Sharing the kinetic energy among the terms of the potential −4/√r + r⁴

In the continuum in three dimensions, H = −∇² + V(r) (ħ = 1, mass ½), with V(r) = −4/√r + r⁴. Bound the lowest level E for ℓ = 0, ℓ = 4 and ℓ = 6 by splitting H into two one-term problems. Errors, in brackets, are relative to the kinetic energy.

Bounds are rounded outwards (lower ones down, upper ones up), and the scaled levels ε are rounded down. Errors come from the printed numbers.

Give each term a share x of T = −∇². The lowest level of a sum is at least the sum of the lowest levels, which by scaling are 4^(4/3) ε/x^(1/3) for −4/√r and x^(2/3) ε for r⁴. Each ε is the level for coefficients of unit size. It depends on λ, where the centrifugal term is (λ² − ¼)/r². Validated node counts bound ε from below. The best shares make ⟨T⟩ equal in the pieces' own ground states. Next, λ²/r² can have its own shares y, so that a piece's kinetic part is proportional to x(−d²/dr² − 1/(4r²)) + yλ²/r², and its own λ is λ√(y/x). The best y make the pieces agree on ⟨1/r²⟩ too. Moments are uncertified, as is a piece's slack, which is its energy in the true state minus its lowest level. Errors are measured from the middle of the true level's interval.

For ℓ = 0, λ = 0.5, and the true level has −0.9418 < E < −0.9417, ⟨T⟩ ≈ 3.05 and ⟨1/r²⟩ ≈ 4.31. With ε = −0.438042 and 3.79967, equal shares give −3.5043 + 2.3936, or E ≥ −1.12 (5.8%), and ⟨T⟩ ≈ 2.34 and 3.19. Shares 0.412 and 0.588 give −3.738 + 2.667, or E ≥ −1.08 (4.5%), with ⟨T⟩ ≈ 3.02 and 3.02, and ⟨1/r²⟩ ≈ 5.36 and 3.65. With both kinds of share:
term | x | y | own λ | ε | level | ⟨1/r²⟩ | share of slack
−4/√r | 0.3 | 0.594 | 0.70356 | −0.39213 | −3.719372 | 4.42 | 73%
r⁴ | 0.7 | 0.406 | 0.38079 | 3.43919 | 2.711366 | 4.42 | 27%
This sums to E ≥ −1.009 (2.2%), so y removes 51% of the error. The radial function exp(−½(r/b)²) has ⟨H⟩ ≈ 1.5/b² − 4.09106/√b + 3.75b⁴. At b = 0.702 that is 3.0438 − 4.8828 + 0.9107, so E ≤ −0.928 (0.45%).

For ℓ = 4, λ = 4.5, and the true level has 15.98287 < E < 15.98288, ⟨T⟩ ≈ 13.2 and ⟨1/r²⟩ ≈ 0.516. With ε = −0.159171 and 19.3012, equal shares give −1.27 + 12.16, or E ≥ 10.8 (39%), and ⟨T⟩ ≈ 0.849 and 16.2. Shares 0.064 and 0.936 give −2.5267 + 18.4686, or E ≥ 15.941 (0.32%), with ⟨T⟩ ≈ 13.2 and 13.2, and ⟨1/r²⟩ ≈ 0.572 and 0.513. With both kinds of share:
term | x | y | own λ | ε | level | ⟨1/r²⟩
−4/√r | 0.021 | 0.0744 | 8.4701 | −0.108528 | −2.49775 | 0.515
r⁴ | 0.979 | 0.9256 | 4.3756 | 18.7415 | 18.47819 | 0.516
This sums to E ≥ 15.9804 (0.019%), so y removes 94% of the error. The radial function r⁴ exp(−½(r/b)^2.4) has ⟨H⟩ ≈ 8.680035/b² − 2.99832/√b + 14.14372b⁴. At b = 0.812 that is 13.16465 − 3.32736 + 6.14876, so E ≤ 15.9861 (0.024%).

For ℓ = 6, λ = 6.5, and the true level has 25.69918 < E < 25.69919, ⟨T⟩ ≈ 19.5 and ⟨1/r²⟩ ≈ 0.390. With ε = −0.127737 and 28.8151, equal shares give −1.02 + 18.15, or E ≥ 17.1 (44%), and ⟨T⟩ ≈ 0.681 and 24.2. Shares 0.0404 and 0.9596 give −2.3638 + 28.0337, or E ≥ 25.669 (0.15%), with ⟨T⟩ ≈ 19.5 and 19.5, and ⟨1/r²⟩ ≈ 0.422 and 0.389. With both kinds of share:
term | x | y | own λ | ε | level | ⟨1/r²⟩
−4/√r | 0.012 | 0.0452 | 12.615 | −0.0844712 | −2.34276 | 0.390
r⁴ | 0.988 | 0.9548 | 6.3899 | 28.2674 | 28.04081 | 0.390
This sums to E ≥ 25.6980 (0.0061%), so y removes 96% of the error. The radial function r⁶ exp(−½(r/b)^2.4) has ⟨H⟩ ≈ 12.39968/b² − 2.788287/√b + 23.058887b⁴. At b = 0.798 that is 19.47174 − 3.12130 + 9.35082, so E ≤ 25.7013 (0.011%).